Classical Heisenberg spins on the square lattice of alternating rows, with J₁, J₁′, J₁″, J₃ and J₃′

The infinite square lattice of alternating rows consists of the integer points (x, y), of type A for even y and B for odd y, with metric R² = x² + y². Each site has a classical unit vector S in three dimensions, and H = Σ J Sᵢ·Sⱼ, counting each pair once, with couplings labelled by symmetry class.

class | R² | example | pairs per site
1 | 1 | (0,0) to (0,1), A–B | 1
1′ | 1 | (0,0) to (1,0), A–A | 1/2
1″ | 1 | (0,1) to (1,1), B–B | 1/2
3 | 4 | (0,0) to (0,2), A–A, ends share 1 class-1 neighbour | 1/2
3′ | 4 | (0,0) to (2,0), A–A, ends share no class-1 neighbours | 1/2

Bound the ground-state energy per site, E₀, for (J₁, J₁′, J₁″, J₃, J₃′) = (4, 4, 4, 3, 4), (6, 3, 5, 2, 1), (12, 1, 2, −3, 5) and (−8, −2, 7, −9, 3).

Decimal bounds are rounded outwards (lower ones down, upper ones up). Gaps come from the printed bounds.

The Luttinger–Tisza method relaxes |S| = 1 on every site to ⟨|S|²⟩ = 1 on average. The energy is then a quadratic form in Fourier modes, so E₀ ≥ min λ(k), where λ is the lowest eigenvalue of Λ = ½ Σ J e^(ik·r), summed over the separations r from one sublattice to another. Here k·r = ux + vy, and the sublattices are those of (0,0) and (0,1). The nonzero upper entries are
Λ₁₁ = J₁′ cos u + J₃ cos 2v + J₃′ cos 2u
Λ₁₂ = J₁ cos v
Λ₂₂ = J₁″ cos u

Symmetric points of the zone, with some exact eigenvalues, are:
k₁ = (0°, 0°)
k₂ = (0°, 90°): J₁″, J₁′ − J₃ + J₃′
k₃ = (180°, 0°)
k₄ = (180°, 90°): −J₁″, J₃′ − J₁′ − J₃

For (4, 4, 4, 3, 4), in terms of each class's mean C = ⟨Sᵢ·Sⱼ⟩, the energy per site is E = 4C₁ + 2C₁′ + 2C₁″ + (3/2)C₃ + 2C₃′ ≥ −23/2. A squared sum of the spins a, b, c, … of a cluster is never negative, and averaging it over the cluster's symmetry images constrains these means. Brackets give the classes of its pairs. Elaborate squares can do better than simple ones, but are listed only where they match the best bound from λ.
On the 4-site cluster a (−1,0), b (1,0), c (0,1), d (0,2) [cd in class 1; ac, bc in a further class 2, with R² = 2; ab in 3′; ad, bd in a further class 4′, with R² = 5], ⟨|2a + 2b − 2c − d|²⟩ = 13 + 4C₁ + 8C₃′ − 16C₂ − 8C₄′ ≥ 0. On the 6-site cluster a (0,0), b (1,0), c (0,1), d (1,1), e (0,2), f (1,2) [ac, bd, ce, df in 1; ab, ef in 1′; cd in 1″; ad, bc, cf, de in 2; ae, bf in 3; af, be in 4′], ⟨|a + b + c + d + e + f|²⟩ = 6 + 8C₁ + 4C₁′ + 2C₁″ + 4C₃ + 8C₂ + 4C₄′, so 3 + 4C₁ + 2C₁′ + C₁″ + 2C₃ + 4C₂ + 2C₄′ ≥ 0. Adding these two with weights 1 and 4 cancels C₂ and C₄′ and leaves L₁ = 25 + 20C₁ + 8C₁′ + 4C₁″ + 8C₃ + 8C₃′ ≥ 0.
On a (−1,0), b (0,0), c (1,0), d (0,1) [bd in 1; ab, bc in 1′; ad, cd in 2; ac in 3′], ⟨|2a + b + 2c − d|²⟩ = 10 − 2C₁ + 8C₁′ + 8C₃′ − 8C₂, so 5 − C₁ + 4C₁′ + 4C₃′ − 4C₂ ≥ 0. On a (−1,0), b (1,0), c (0,1), d (0,2) [cd in 1; ac, bc in 2; ab in 3′; ad, bd in 4′], ⟨|2a + 2b − 2c − d|²⟩ = 13 + 4C₁ + 8C₃′ − 16C₂ − 8C₄′ ≥ 0. On a (0,0), b (1,0), c (0,1), d (1,1), e (0,2), f (1,2) [ac, bd, ce, df in 1; ab, ef in 1′; cd in 1″; ad, bc, cf, de in 2; ae, bf in 3; af, be in 4′], ⟨|a + b + 2c + 2d + e + f|²⟩ = 12 + 16C₁ + 4C₁′ + 8C₁″ + 4C₃ + 16C₂ + 4C₄′, so 3 + 4C₁ + C₁′ + 2C₁″ + C₃ + 4C₂ + C₄′ ≥ 0. Adding these three with weights 4, 1 and 8 cancels C₂ and C₄′ and leaves L₂ = 57 + 32C₁ + 24C₁′ + 16C₁″ + 8C₃ + 24C₃′ ≥ 0.
On a (0,0), b (1,0), c (0,1), d (1,1), e (0,2), f (1,2) [ac, bd, ce, df in 1; ab, ef in 1′; cd in 1″; ad, bc, cf, de in 2; ae, bf in 3; af, be in 4′], ⟨|a + b + c + d + e + f|²⟩ = 6 + 8C₁ + 4C₁′ + 2C₁″ + 4C₃ + 8C₂ + 4C₄′, so 3 + 4C₁ + 2C₁′ + C₁″ + 2C₃ + 4C₂ + 2C₄′ ≥ 0. On a (0,0), b (1,0), c (0,1), d (1,1), e (0,2), f (1,2) [ac, bd, ce, df in 1; ab, ef in 1′; cd in 1″; ad, bc, cf, de in 2; ae, bf in 3; af, be in 4′], ⟨|2b + d + 2f − a − c − e|²⟩ = 12 + 12C₁ − 8C₁′ − 2C₁″ + 10C₃ − 12C₂ − 8C₄′, so 6 + 6C₁ − 4C₁′ − C₁″ + 5C₃ − 6C₂ − 4C₄′ ≥ 0. On a (0,0), b (1,0), c (0,1), d (1,1), e (0,2), f (1,2) [ac, bd, ce, df in 1; ab, ef in 1′; cd in 1″; ad, bc, cf, de in 2; ae, bf in 3; af, be in 4′], ⟨|2a + 2b + c + d + 2e + 2f|²⟩ = 18 + 16C₁ + 16C₁′ + 2C₁″ + 16C₃ + 16C₂ + 16C₄′, so 9 + 8C₁ + 8C₁′ + C₁″ + 8C₃ + 8C₂ + 8C₄′ ≥ 0. Adding these three with weights 4, 4 and 1 cancels C₂ and C₄′ and leaves L₃ = 45 + 48C₁ + C₁″ + 36C₃ ≥ 0. So E + 391/60 = (1/10)L₁ + (1/20)L₂ + (1/120)L₃ + (19/24)(1 + C₁″) ≥ 0.
In floating point, λ = 2.1849, 4, −5.8151, −4 at the symmetric points. The least found is −15/2, at k = (104.5°, 90°). That is weaker than the bound so far. The eigenvector there would need |S|² = (2, 0) on the sublattices.
Lyons and Kaplan fix ⟨|S|²⟩ on each type of site, so a shift of Λ’s diagonal that sums to zero costs unit spins nothing. Adding 1 on A and −1 on B lifts the least λ to −6.5208, at k₃. This shift is not quite optimal. The eigenvector at (180°, 0°) would need |S|² = (0.25, 1.75) on the sublattices.
Coplanar spins at azimuth k·r + φ on the site at r (one φ for each sublattice), with k = (120°, 48.2°), φ = (0°, 180°), all at polar angle 90° (as whenever none is given), have C = (−0.66653, −1/2, −1/2, −0.11147, −1/2) and E ≤ −5.8333. Noncoplanar spins, optimized in the 36-site cell with periods (2,2), (−8,10) (directions not listed), have C = (−0.4001, −0.2944, −0.9855, −0.6563, −0.6563) and E ≤ −6.4572. So −391/60 ≤ E₀ ≤ −6.4572. Relative to the size of the upper bound, the gaps were 78% (bonds) and 0.92% (squares).

For (6, 3, 5, 2, 1), E = 6C₁ + (3/2)C₁′ + (5/2)C₁″ + C₃ + (1/2)C₃′ ≥ −23/2.
On (0,0), (0,1), (0,2) [ab, bc in 1; ac in 3], ⟨|a + 2b + c|²⟩ = 6 + 8C₁ + 2C₃, so L₄ = 3 + 4C₁ + C₃ ≥ 0.
On the square a (0,−1), b (−1,0), c (1,0), d (0,1) [ab, ac, bd, cd in 2; bc in 3′; ad in a further class 3″, with R² = 4], ⟨|a + b + c − 3d|²⟩ = 12 + 2C₃′ − 8C₂ − 6C₃″, so 6 + C₃′ − 4C₂ − 3C₃″ ≥ 0. On the square a (0,−1), b (−1,0), c (1,0), d (0,1) [ab, ac, bd, cd in 2; bc in 3′; ad in 3″], ⟨|2b + 2c − a − 3d|²⟩ = 18 + 8C₃′ − 32C₂ + 6C₃″, so 9 + 4C₃′ − 16C₂ + 3C₃″ ≥ 0. On a (−1,0), b (0,0), c (1,0), d (0,1), e (0,2) [bd, de in 1; ab, bc in 1′; ad, cd in 2; be in 3; ac in 3′; ae, ce in 4′], ⟨|4d + e − 2a − b − 2c|²⟩ = 26 + 8C₁′ − 2C₃ + 8C₃′ − 32C₂ − 8C₄′, so 13 + 4C₁′ − C₃ + 4C₃′ − 16C₂ − 4C₄′ ≥ 0. On a (0,0), b (1,0), c (0,1), d (1,1), e (0,2), f (1,2) [ac, bd, ce, df in 1; ab, ef in 1′; cd in 1″; ad, bc, cf, de in 2; ae, bf in 3; af, be in 4′], ⟨|a + b + 4c + 4d + e + f|²⟩ = 36 + 32C₁ + 4C₁′ + 32C₁″ + 4C₃ + 32C₂ + 4C₄′, so 9 + 8C₁ + C₁′ + 8C₁″ + C₃ + 8C₂ + C₄′ ≥ 0. Adding these four with weights 4, 4, 5 and 20 cancels C₂, C₃″ and C₄′ and leaves 305 + 160C₁ + 40C₁′ + 160C₁″ + 15C₃ + 40C₃′ ≥ 0, or L₅ = 61 + 32C₁ + 8C₁′ + 32C₁″ + 3C₃ + 8C₃′ ≥ 0. So E + 17/2 = (13/16)L₄ + (1/16)L₅ + (3/4)(1 + C₁) + (1 + C₁′) + (1/2)(1 + C₁″) ≥ 0.
Here λ = −0.5208, 2, −9, −5 at the symmetric points. The least found is −9, at k₃. That is weaker than the bound so far. The eigenvector at (180°, 0°) would need |S|² = (0.62, 1.38) on the sublattices.
Adding −5/2 on A and 5/2 on B lifts the least λ to −17/2, at k₃.
Collinear spins with k = (180°, 0°), φ = (0°, 180°) have C = (−1, −1, −1, 1, 1) and E = −17/2. So E₀ = −17/2. The gaps were 35% (bonds) and 0 (squares).

For (12, 1, 2, −3, 5), E = 12C₁ + (1/2)C₁′ + C₁″ − (3/2)C₃ + (5/2)C₃′ ≥ −35/2. Better, E + 1337/80 = (1/80)L₂ + (1/40)L₅ + (54/5)(1 + C₁) + (67/40)(1 − C₃) + 2(1 + C₃′) ≥ 0.
Here λ = −9.5104, 2, −12.5934, −2 at the symmetric points. The least found is −16.7179, at k = (95.9°, 0°). That is weaker than the bound so far. The eigenvector there would need |S|² = (1.31, 0.69) on the sublattices.
Adding 381/100 on A and −381/100 on B lifts the least λ to −16.1125, at k = (98.6°, 0°). A grid of N steps along each reciprocal period misses at most B(2π/N)²/8, where B sums bounds on Λ's second derivatives in those phases. With B = 27, the grid N = 8192 (refined only where needed, in interval arithmetic) has the least λ = −16.1125, and so proves E₀ ≥ −16.1126.
Coplanar spins with k = (98.6°, 0°), φ = (0°, 180°) have C = (−1, −0.149535, −0.149535, 1, −0.955278) and E ≤ −16.1124. So −16.1126 ≤ E₀ ≤ −16.1124. The gaps were 8.6% (bonds), 3.7% (squares) and 0.0012% (Lyons–Kaplan, all from the grid and rounding).

For (−8, −2, 7, −9, 3), E = −8C₁ − C₁′ + (7/2)C₁″ − (9/2)C₃ + (3/2)C₃′ ≥ −37/2.
On (0,0), (1,0), (2,0) [ab, bc in 1′; ac in 3′], L₆ = ⟨|a − b + c|²⟩ = 3 − 4C₁′ + 2C₃′ ≥ 0. So E + 71/4 = (1/4)L₆ + 8(1 − C₁) + (7/2)(1 + C₁″) + (9/2)(1 − C₃) + (1 + C₃′) ≥ 0.
Here λ = −11.4659, 7, −13.6394, −7 at the symmetric points. The least found is −16.0024, at k = (88.6°, 0°). With B = 25, the grids N = 8, 64, 8192 have the least λ = −16, −16, −16.00239, and so prove E₀ ≥ −18.0, −16.031, −16.0024. The eigenvector there would need |S|² = (1.61, 0.39) on the sublattices.
Adding 38/13 on A and −38/13 on B lifts the least λ to −14.6420, at k = (99.8°, 0°). With B = 25, the grid N = 8192 has the least λ = −14.6420, and so proves E₀ ≥ −14.6421.
Coplanar spins with k = (114.6°, 0°), φ = (0°, 0°) have C = (1, −0.4163, −0.4163, 1, −0.6534) and E ≤ −14.5208. Noncoplanar spins, optimized in the 36-site cell with periods (0,2), (18,0) (directions not listed), have C = (0.93258, −0.32477, −0.60813, 1, −0.58497) and E ≤ −14.6417. So −14.6421 ≤ E₀ ≤ −14.6417. The gaps were 26% (bonds), 21% (squares), 9.3% (Luttinger–Tisza) and 0.0027% (Lyons–Kaplan, at the level of rounding).